Choosing moments to bound the energy of an acyclic C₁₂H₁₄ dication in the Hubbard model

The neutral parent is C₁₂H₁₄, with the SMILES [CH2]C(=C)C=C(C=CC=C)C([CH2])=C. Its 12 carbons, numbered in that order, have one π orbital each, and the 11 bonds are 1–2–3, 4–5–6–7–8–9, 10–11, 2–4, 5–10 and 10–12. The Hamiltonian is H = −t Σ hᵢⱼ + U Σ nᵢ↑nᵢ↓, where hᵢⱼ = Σσ (c†ᵢσ cⱼσ + h.c.) hops along a bond. Here t = 1 and U = 8, so energies are in units of t.

E₀ is the lowest energy of this finite lattice model with 10 π electrons. Which of 12 families of constraints raise a lower bound on it most cheaply?

Bounds are rounded outwards (lower ones down, upper ones up). Unless stated otherwise, gaps and percentages come from the printed numbers.

The Hückel levels are ±2.173, ±1.683, ±1.557, ±0.938, ±0.374 and 0 (twice), so 10 free electrons close a shell below a gap of 0.374, at a total of −13.45. With the interaction, the best determinant found, with Sᶻ = 1, gives E₀ ≤ −4.730, and a Lanczos vector of spin 1 over 627,264 determinants gives E₀ ≤ −6.276. Their difference, 1.546, serves as the correlation energy.

A ground state makes the matrix ⟨A†B⟩ positive semidefinite for A, B in any list of operators, and has ⟨A†(Σnᵢ − 10)⟩ = 0, so the least ⟨H⟩ under these conditions is a lower bound. The first list has 1, cᵢσ, nᵢ, nᵢ↑nᵢ↓, cᵢ↑cᵢ↓, the spins Sᵢ and their adjoints. Averaging over spin rotations and the four permutations of the atoms that preserve H leaves 347 unknown moments, and the bound is −13.452, which up to rounding is no better than dropping the interaction. No state has the optimal moments found. They make atom 8 empty, single and double with probabilities p₀ = 0.000, p₁ = 1.000 and p₂ = 0.000, for which Cauchy–Schwarz limits √(⟨h₇₈⟩² + ⟨h₈₉⟩²) to √(8p₁)(√p₀ + √p₂) = 0.00, yet they have √(0.973² + 1.736²) = 1.99.

At atom 2 the equations of motion are
  [c₂↑, H] = −c₁↑ − c₃↑ − c₄↑ + 8n₂↓c₂↑,
  [n₂↓c₂↑, H] = 8n₂↓c₂↑ − (n₂↓c₁↑ − S⁻₂c₁↓ + c†₁↓c₂↑c₂↓) − (n₂↓c₃↑ − S⁻₂c₃↓ + c†₃↓c₂↑c₂↓) − (n₂↓c₄↑ − S⁻₂c₄↓ + c†₄↓c₂↑c₂↓).
They suggest some of these 12 candidates, each taken together with adjoints, spin-rotated images and i ↔ j:
- Hubbard operators: nᵢ↓cᵢ↑ on the 12 atoms
- hops: Σσ c†ᵢσ cⱼσ on the 11 bonds
- singlet pairs: cᵢ↑cⱼ↓ − cᵢ↓cⱼ↑ on the 11 bonds
- spin-dressed electrons: Sᶻᵢcⱼ↑ + S⁻ᵢcⱼ↓ on the 11 bonds
- charge-dressed electrons: nᵢcⱼ↑ on the 11 bonds
- pair-dressed holes: c†ⱼ↓cᵢ↑cᵢ↓ on the 11 bonds
- spin twists: Sᵢ×Sⱼ on the 11 bonds
- assisted hops: Σσ (nᵢ,−σ − ½)c†ᵢσ cⱼσ on the 11 bonds
- distant spin dressings: Sᶻᵢcₖ↑ + S⁻ᵢcₖ↓ on the 13 pairs i, k two bonds apart
- distant pair dressings: c†ₖ↓cᵢ↑cᵢ↓ on the 13 pairs i, k two bonds apart
- three-site operators: the spin-½ parts of c†cc, one factor per atom, on the 13 connected triples
- four-site density matrices: ρ ⪰ 0 on the 15 connected sets of four

Each round tries every candidate left. The table gives the share of the remaining gap that it closes, and in brackets the moments that it adds. Of those that close at least 2% and a third of the round's largest share, the best per added moment is kept. A row ends when its family is kept, and too large means over 3500 moments. Nothing tried in round 6 reaches 2%, so we stop there. Figures for sets whose bounds aren't printed use unrounded values.

candidate | round 1 | round 2 | round 3 | round 4 | round 5 | round 6
Hubbard operators | 70% (139)
hops | 31% (242) | 0% (224) | 1% (224) | 1% (204) | 1% (173) | too large
singlet pairs | 34% (130) | 0% (112) | 0.1% (112) | <0.1% (112) | 0% (101) | 0.3% (101)
spin-dressed electrons | 0% (316) | 58% (437)
charge-dressed electrons | 28% (316) | 34% (437) | 14% (662) | 23% (893)
pair-dressed holes | 49% (298) | 8% (428) | 6% (653) | 8% (884) | too large | too large
spin twists | 0% (38) | 0% (38) | 0.5% (38) | 0% (38) | <0.1% (38) | <0.1% (38)
assisted hops | 53% (654) | 37% (616) | 12% (616) | 14% (616) | 16% (545)
distant spin dressings | 0% (375) | 30% (498) | 22% (772)
distant pair dressings | 3% (351) | 4% (497) | 6% (766) | 9% (1015) | too large | too large
three-site operators | 0.1% (1830) | 7% (2299) | too large | too large | too large | too large
four-site density matrices | too large | too large | too large | too large | too large | too large

round | added | moments | largest block | seconds for the kept set | E₀ ≥ | gap/correlation energy
1 | Hubbard operators | 486 | 20 | 0.2 | −8.454 | 141%
2 | spin-dressed electrons | 923 | 38 | 0.6 | −7.197 | 60%
3 | distant spin dressings | 1695 | 58 | 2.5 | −6.992 | 46%
4 | charge-dressed electrons | 2588 | 76 | 11 | −6.827 | 36%
5 | assisted hops | 3133 | 76 | 15 | −6.740 | 30%

The spin-dressed electrons work together with the Hubbard operators: they raise the bound by under 0.001 in round 1, but by 1.257 in round 2. Once the Hubbard operators are in, the gain from assisted hops falls from 3.786 to 0.810. Leaving one family out of the final set multiplies its gap by 2.1 (Hubbard operators), 2.0 (spin-dressed electrons), 1.45 (distant spin dressings), 1.33 (charge-dressed electrons) and 1.19 (assisted hops).

Here are some uncertified moments of the optima found, beside the symmetry-averaged trial state's. Spin correlations are left out where the energy needn't fix them yet.

moment | round 1 | round 2 | round 5 | trial state
⟨n₁⟩ | 0.922 | 0.898 | 0.874 | 0.898
⟨n₂⟩ | 0.727 | 0.779 | 0.768 | 0.758
⟨n₄⟩ | 0.843 | 0.800 | 0.788 | 0.719
⟨n₅⟩ | 0.778 | 0.766 | 0.767 | 0.752
⟨n₆⟩ | 0.821 | 0.798 | 0.807 | 0.778
⟨n₇⟩ | 0.797 | 0.789 | 0.803 | 0.750
⟨n₈⟩ | 0.762 | 0.823 | 0.839 | 0.811
⟨n₁↑n₁↓⟩ | 0.009 | 0.011 | 0.011 | 0.010
⟨n₂↑n₂↓⟩ | 0.017 | 0.031 | 0.036 | 0.034
⟨n₄↑n₄↓⟩ | 0.014 | 0.018 | 0.019 | 0.018
⟨n₅↑n₅↓⟩ | 0.018 | 0.028 | 0.032 | 0.032
⟨n₆↑n₆↓⟩ | 0.016 | 0.019 | 0.024 | 0.023
⟨n₇↑n₇↓⟩ | 0.014 | 0.022 | 0.027 | 0.023
⟨n₈↑n₈↓⟩ | 0.015 | 0.027 | 0.032 | 0.029
⟨h₁₂⟩ | 0.886 | 0.797 | 0.776 | 0.687
⟨h₂₄⟩ | 0.803 | 0.811 | 0.820 | 0.864
⟨h₄₅⟩ | 0.866 | 0.827 | 0.816 | 0.756
⟨h₅₆⟩ | 0.849 | 0.810 | 0.802 | 0.781
⟨h₅,₁₀⟩ | 0.689 | 0.723 | 0.763 | 0.709
⟨h₆₇⟩ | 0.938 | 0.868 | 0.887 | 0.856
⟨h₇₈⟩ | 0.912 | 0.908 | 0.852 | 0.817
⟨S₁·S₂⟩ | – | −0.287 | −0.235 | −0.214
⟨S₂·S₄⟩ | – | −0.189 | −0.159 | −0.175
⟨S₄·S₅⟩ | – | −0.210 | −0.195 | −0.145
⟨S₅·S₆⟩ | – | −0.216 | −0.190 | −0.195
⟨S₅·S₁₀⟩ | – | −0.117 | −0.118 | −0.143
⟨S₆·S₇⟩ | – | −0.251 | −0.277 | −0.231

With the multipliers checked in interval arithmetic, the families kept give −6.740 ≤ E₀ ≤ −6.276. For other values of U, here is the bracket with the first list and Hubbard operators, and the share of it that one more family closes. Families that would need 1800 moments or more in the original model are left out.

U | 1 | 2 | 4 | 16
E₀ ≤ | −11.446 | −9.904 | −8.009 | −5.140
E₀ ≥ | −11.715 | −10.680 | −9.498 | −7.746
hops | 0% | 0% | 0% | 0%
singlet pairs | 0% | 0% | <0.1% | 0%
spin-dressed electrons | 63% | 51% | 53% | 60%
charge-dressed electrons | 25% | 18% | 23% | 46%
pair-dressed holes | 16% | 11% | 10% | 4%
spin twists | 0% | 0% | 0% | 0%
assisted hops | 0.2% | 3% | 15% | 61%
distant spin dressings | 54% | 42% | 34% | 27%
distant pair dressings | 14% | 10% | 7% | 2%